Bazley's bounds for two electrons on a sphere

Two electrons on the surface of a sphere in ℝ³ have H = −½(∇₁² + ∇₂²) + V, with V = 0.3/r along the chord r, for unit radius. For a radius of 0.3 bohr the energy is E/0.09 hartree. E is the second level of symmetry ¹S, whose states are functions of r alone.

Bounds are rounded outwards (lower ones down, upper ones up). Gaps and other percentages come from the printed numbers.

Write the state as f(r) times the free state with orbital momenta 0 and 0. On f, H = K + V, and means ⟨…⟩ have the weight r on [0, 2]. Here Krᵏ = ¼k(k + 2) rᵏ − k² rᵏ⁻², so Kr² = −4 + 2r² and Kr⁴ = −16r² + 6r⁴. ⟨Krᵏ⟩ = 0 and ⟨r⟩ = 4/3 give ⟨r⁻¹⟩ = 1, ⟨r²⟩ = 2, ⟨r³⟩ = 16/5, ⟨r⁴⟩ = 16/3, ⟨r⁵⟩ = 64/7, ⟨r⁶⟩ = 16, ⟨r⁷⟩ = 256/9, ⟨r⁸⟩ = 256/5 and ⟨r⁹⟩ = 1024/11.

K has eigenfunctions f₀ = 1, f₁ = 1 − (1/2)r² and f₂ = 1 − (3/2)r² + (3/8)r⁴, at 0, 2 and 6, and ⟨f₁²⟩ = ⟨1 − r² + (1/4)r⁴⟩ = 1 − 2 + 4/3 = 1/3 and ⟨f₂²⟩ = ⟨1 − 3r² + 3r⁴ − (9/8)r⁶ + (9/64)r⁸⟩ = 1 − 6 + 16 − 18 + 36/5 = 1/5. If P projects on the first n, Schwarz's inequality gives Bazley's V ≥ P(PV⁻¹P)⁻¹P. K plus this smaller operator is an n × n matrix with all other levels untouched, so its levels are lower bounds. V⁻¹ = r/0.3 needs
⟨f₀|r|f₀⟩ = ⟨r⟩ = 4/3
⟨f₀|r|f₁⟩ = ⟨r − (1/2)r³⟩ = 4/3 − 8/5 = −4/15
⟨f₁|r|f₁⟩ = ⟨r − r³ + (1/4)r⁵⟩ = 4/3 − 16/5 + 16/7 = 44/105
⟨f₀|r|f₂⟩ = ⟨r − (3/2)r³ + (3/8)r⁵⟩ = 4/3 − 24/5 + 24/7 = −4/105
⟨f₁|r|f₂⟩ = ⟨r − 2r³ + (9/8)r⁵ − (3/16)r⁷⟩ = 4/3 − 32/5 + 72/7 − 16/3 = −4/35
⟨f₂|r|f₂⟩ = ⟨r − 3r³ + 3r⁵ − (9/8)r⁷ + (9/64)r⁹⟩ = 4/3 − 48/5 + 192/7 − 32 + 144/11 = 292/1155.
Normalized, V⁻¹ ≈ [[4.444, −1.540, −0.2839], [−1.540, 4.190, −1.475], [−0.2839, −1.475, 4.214]], which is inverted before rounding.
For n = 2, inverting and adding K gives [[0.2578, 0.0947], [0.0947, 2.2734]], with second eigenvalue 1.2656 + √(1.0078² + 0.0947²) ≈ 2.278 < 6, so E ≥ 2.277.
For n = 3, inverting and adding K gives [[0.271, 0.121, 0.061], [0.121, 2.326, 0.122], [0.061, 0.122, 6.284]], with second eigenvalue 2.329 < 12, so E ≥ 2.329.

From above, ⟨1/r − (1/2)r⟩ = 1 − 2/3 = 1/3 and ⟨1/r − r + (1/4)r³⟩ = 1 − 4/3 + 4/5 = 7/15 give the Ritz matrix [[0.300, 0.173], [0.173, 2.420]], with second eigenvalue 1.36 + √(1.06² + 0.173²) ≈ 2.434. Here are the bounds on E, with gaps relative to V's shift of this level, about 0.409.
n | lower | upper | gap
2 | 2.277 | 2.435 | 39%
3 | 2.329 | 2.417 | 22%
4 | 2.351 | 2.414 | 15%
8 | 2.381 | 2.411 | 7.3%
16 | 2.395 | 2.410 | 3.7%
32 | 2.4026 | 2.4095 | 1.7%
The last step divides the gap by 3.7/1.7 ≈ 2.2 ≈ 2^1.1, and 98% of the rest is the lower bound's, measured from the middle of the final enclosure. Even functions miss the cusp f′(0)/f(0) = 3/10. Inner projections and Rayleigh–Ritz on 6 powers of r, odd ones included (20 ms), give 2.409387931 ≤ E ≤ 2.409388005.